The best order of 7 unequal ions on a ring

7 classical particles move on a circle of radius 1: 2 of kind A (charge q = 1), 1 of kind B (charge q = 2), 2 of kind C (charge q = 4), 1 of kind D (charge q = 6) and 1 of kind E (charge q = 9). A pair at chord distance r adds qq′/r. Find the order in the ground state, and enclose its energy E₀.

Bounds, including the cost of other orders, are rounded outwards (lower ones down, upper ones up), and the closest rival's energy down and its slack up. Percentages come from the printed bounds.

Clusters first. Each pair is best off diametrically opposite, which gives AA 1 × 0.5, AB 2 × 1, AC 4 × 2, AD 2 × 3, AE 2 × 4.5, BC 2 × 4, BD 1 × 6, BE 1 × 9, CC 1 × 8, CD 2 × 12, CE 2 × 18, DE 1 × 27. So E₀ ≥ 143.5. The sum of a triple's three such pair energies has the minimum (certified as below) AAB 2.859 (×1), AAC 5.032 (×2), AAD 7.158 (×1), AAE 10.305 (×1), ABC 7.859 (×4), ABD 11.073 (×2), ABE 15.824 (×2), ACC 13.321 (×2), ACD 18.665 (×4), ACE 26.573 (×4), ADE 37.140 (×2), BCC 18.276 (×1), BCD 24.912 (×2), BCE 34.671 (×2), BDE 46.755 (×1), CCD 36.823 (×1), CCE 50.162 (×1), CDE 65.133 (×2). Each pair lies in 5 triples, and dividing the total by 5 gives E₀ ≥ 159.78. The 35 clusters of 4, divided by 10, give 172.95. The 21 clusters of 5, divided by 10, give 184.38.

In a fixed cyclic order a pair's angle θ stays between 0 and 2π, and with r = 2 sin(θ/2) its energy has a second derivative of at least (1/8)qq′. Under shifts δ with Σqδ = 0, the pairs' Taylor terms ½ × (1/8)qq′(δ − δ′)² add up to (27/16)Σqδ², as Σq = 27. So trial angles with net torques G (per radian) bound their whole order by E ≥ E_trial − Σ (4/27)G²/q. Take ACBDCAE at 0, 40.1, 86.2, 140.1, 206.5, 247.1, 303.7 degrees. For each later particle, a row gives the distance, the pair energy and the torque on that particle, each calculated from the angles.
A₁ | 0.686, 5.83362, 7.9922 | 1.367, 1.46354, 0.782 | 1.88, 3.19152, 0.5792 | 1.947, 2.0547, −0.2419 | 1.667, 0.59995, −0.1989 | 0.944, 9.53831, −8.9131
C₂ | 0.783, 10.21622, 12.0048 | 1.532, 15.66489, 6.5722 | 1.986, 8.05667, 0.4804 | 1.945, 2.05683, −0.2469 | 1.491, 24.14565, −10.7943
B₃ | 0.906, 13.23881, 13.0194 | 1.735, 4.61185, 1.3233 | 1.972, 1.01405, 0.0853 | 1.894, 9.5044, −1.6132
D₄ | 1.095, 21.91528, 16.745 | 1.608, 3.73201, 1.3808 | 1.98, 27.27889, 1.9655
C₅ | 0.694, 5.76476, 7.7921 | 1.5, 23.99645, 10.5779
A₆ | 0.948, 9.4919, 8.8142
particle | G | slack
A₁ | 0.0005 | 3.70×10⁻⁸
C₂ | −0.024 | 2.13×10⁻⁵
B₃ | −0.028 | 5.81×10⁻⁵
D₄ | 0.0795 | 0.000156
C₅ | −0.0632 | 0.000148
A₆ | −0.0018 | 4.80×10⁻⁷
E₇ | 0.037 | 2.25×10⁻⁵
The rows' pair energies sum to 22.68164 + 60.14026 + 28.36911 + 52.92618 + 29.76121 + 9.4919. The minimum for ACBDCAE is therefore in [203.36989, 203.37031].

trial for ACBDCAE | lower | upper | gap/E₀
equal spacing | 180 | 207 | 13%
equilibrium rounded to 5° | 202.81 | 203.46 | 0.32%
equilibrium rounded to 1° | 203.355 | 203.374 | 0.0093%
equilibrium rounded to 0.1° | 203.36989 | 203.37031 | 0.00021%
Measured from the final upper bound, the cluster bounds leave 29%, 21%, 15% and 9.3%.

The closest rival, ACCADBE, taken at 0, 40.3, 97.1, 136.1, 182.2, 237.8, 303.6, has the torques 0.0259, −0.0284, 0.0255, 0.0097, −0.0549, 0.0506, −0.0285, so it can't go below its energy less its slack, 203.37608 − 0.00045 = 203.37563. Certifying all 90 orders (up to rotation and reflection) at their equilibria, in interval arithmetic, took 0.2 s. The table has the lowest 14 and the highest two.
rank | order | spacings, each to the nearest degree | E, at least
1 | ACBDCAE | 40, 46, 54, 66, 41, 57, 56 | 203.370247
2 | ACCADBE | 40, 57, 39, 46, 56, 66, 56 | 203.37604
3 | ACADCBE | 40, 39, 46, 66, 47, 65, 56 | 203.3830
4 | ACCBDAE | 40, 57, 46, 54, 49, 58, 56 | 203.3931
5 | ACBEACD | 39, 47, 65, 57, 41, 66, 46 | 203.3975
6 | ABDCCAE | 30, 54, 66, 57, 40, 56, 55 | 203.4152
7 | ACCBEAD | 39, 57, 47, 65, 58, 49, 46 | 203.4154
8 | ABEACCD | 30, 64, 56, 40, 57, 66, 46 | 203.4685
9 | AADCCBE | 24, 46, 66, 57, 47, 65, 55 | 203.498
10 | ACBCDAE | 40, 45, 46, 66, 49, 58, 56 | 203.504
11 | ACACDBE | 40, 38, 38, 66, 56, 66, 56 | 203.507
12 | ACADBCE | 40, 39, 46, 54, 47, 78, 56 | 203.516
13 | ABCDCAE | 30, 46, 66, 67, 41, 57, 55 | 203.520
14 | ACBDACE | 40, 46, 54, 46, 40, 78, 56 | 203.523
89 | AABCDEC | 21, 27, 44, 66, 89, 77, 36 | 204.94
90 | AABCEDC | 21, 27, 44, 77, 89, 66, 36 | 204.95
The first equilibrium's energy is at most 203.370248. So 203.370247 ≤ E₀ ≤ 203.370248, and the ground state is ACBDCAE. Any inequivalent order costs at least 0.0057 more, about 0.0028% of E₀.